Bazley's bounds for two particles in a two-dimensional trap, with softened dipolar repulsion

Two particles in ℝ² have H = ½(p₁² + p₂² + r₁² + r₂²) + V in oscillator units, with V = 8/(8 + r³) at distance r. E is the lowest level with relative angular momentum 1 (as for polarized fermions) and an unexcited centre of mass.

Bounds are rounded outwards (lower ones down, upper ones up). Gaps come from the printed numbers.

Write the state as f(r) times the free r exp(−r²/4). On f, H = 3 + K + V, and means ⟨…⟩ have the weight r³ exp(−r²/2). Here Krᵏ = k rᵏ − k(k + 2) rᵏ⁻², so Kr² = −8 + 2r² and Kr⁴ = −24r² + 4r⁴. ⟨Krᵏ⟩ = 0 and ⟨r⟩ = μ = (3/2)√(π/2) ≈ 1.879971 give ⟨r²⟩ = 4, ⟨r³⟩ = 5μ, ⟨r⁴⟩ = 24, ⟨r⁵⟩ = 35μ, ⟨r⁶⟩ = 192, ⟨r⁷⟩ = 315μ, ⟨r⁸⟩ = 1920, ⟨r⁹⟩ = 3465μ and ⟨r¹¹⟩ = 45045μ.

K has eigenfunctions f₀ = 1, f₁ = 1 − (1/4)r² and f₂ = 1 − (1/2)r² + (1/24)r⁴, at 0, 2 and 4, and ⟨f₁²⟩ = ⟨1 − (1/2)r² + (1/16)r⁴⟩ = 1 − 2 + 3/2 = 1/2 and ⟨f₂²⟩ = ⟨1 − r² + (1/3)r⁴ − (1/24)r⁶ + (1/576)r⁸⟩ = 1 − 4 + 8 − 8 + 10/3 = 1/3. If P projects on the first n, Schwarz's inequality gives Bazley's V ≥ P(PV⁻¹P)⁻¹P. K plus this smaller operator is an n × n matrix with all other levels untouched, so its levels are lower bounds. V⁻¹ = (8 + r³)/8 needs
⟨f₀|8 + r³|f₀⟩ = ⟨8 + r³⟩ = 8 + 5μ
⟨f₀|8 + r³|f₁⟩ = ⟨8 − 2r² + r³ − (1/4)r⁵⟩ = 8 − 8 + 5μ − (35/4)μ = −(15/4)μ
⟨f₁|8 + r³|f₁⟩ = ⟨8 − 4r² + r³ + (1/2)r⁴ − (1/2)r⁵ + (1/16)r⁷⟩ = 4 + (115/16)μ
⟨f₀|8 + r³|f₂⟩ = ⟨8 − 4r² + r³ + (1/3)r⁴ − (1/2)r⁵ + (1/24)r⁷⟩ = (5/8)μ
⟨f₁|8 + r³|f₂⟩ = ⟨8 − 6r² + r³ + (4/3)r⁴ − (3/4)r⁵ − (1/12)r⁶ + (1/6)r⁷ − (1/96)r⁹⟩ = −(155/32)μ
⟨f₂|8 + r³|f₂⟩ = ⟨8 − 8r² + r³ + (8/3)r⁴ − r⁵ − (1/3)r⁶ + (1/3)r⁷ + (1/72)r⁸ − (1/24)r⁹ + (1/576)r¹¹⟩ = 8/3 + (565/64)μ.
Normalized, V⁻¹ ≈ [[2.175, −1.246, 0.2544], [−1.246, 4.378, −2.788], [0.2544, −2.788, 7.224]], which is inverted before rounding.
n = 1 gives the level 8/(8 + 5μ) ≈ 0.460 < 2, so E − 3 ≥ 0.459.
For n = 2, inverting and adding K gives [[0.5494, 0.1564], [0.1564, 2.2729]], with lowest eigenvalue 1.41115 − √(0.86175² + 0.1564²) ≈ 0.535 < 4, so E − 3 ≥ 0.535.
For n = 3, inverting and adding K gives [[0.566, 0.197, 0.056], [0.197, 2.371, 0.136], [0.056, 0.136, 4.189]], with lowest eigenvalue 0.544 < 6, so E − 3 ≥ 0.544.

Rayleigh–Ritz in the same functions gives upper bounds. Here are the bounds on E − 3, with gaps relative to V's shift of this level, about 0.545.
n | lower | upper | gap
1 | 0.459 | 0.570 | 20%
2 | 0.535 | 0.547 | 2.2%
4 | 0.54525 | 0.54539 | 0.026%
8 | 0.545345 | 0.545382 | 0.0068%
16 | 0.54538086 | 0.54538113 | 5.0×10⁻⁵%
32 | 0.5453811174 | 0.5453811189 | 2.8×10⁻⁷%
Altogether 3.5453811174 ≤ E ≤ 3.5453811189.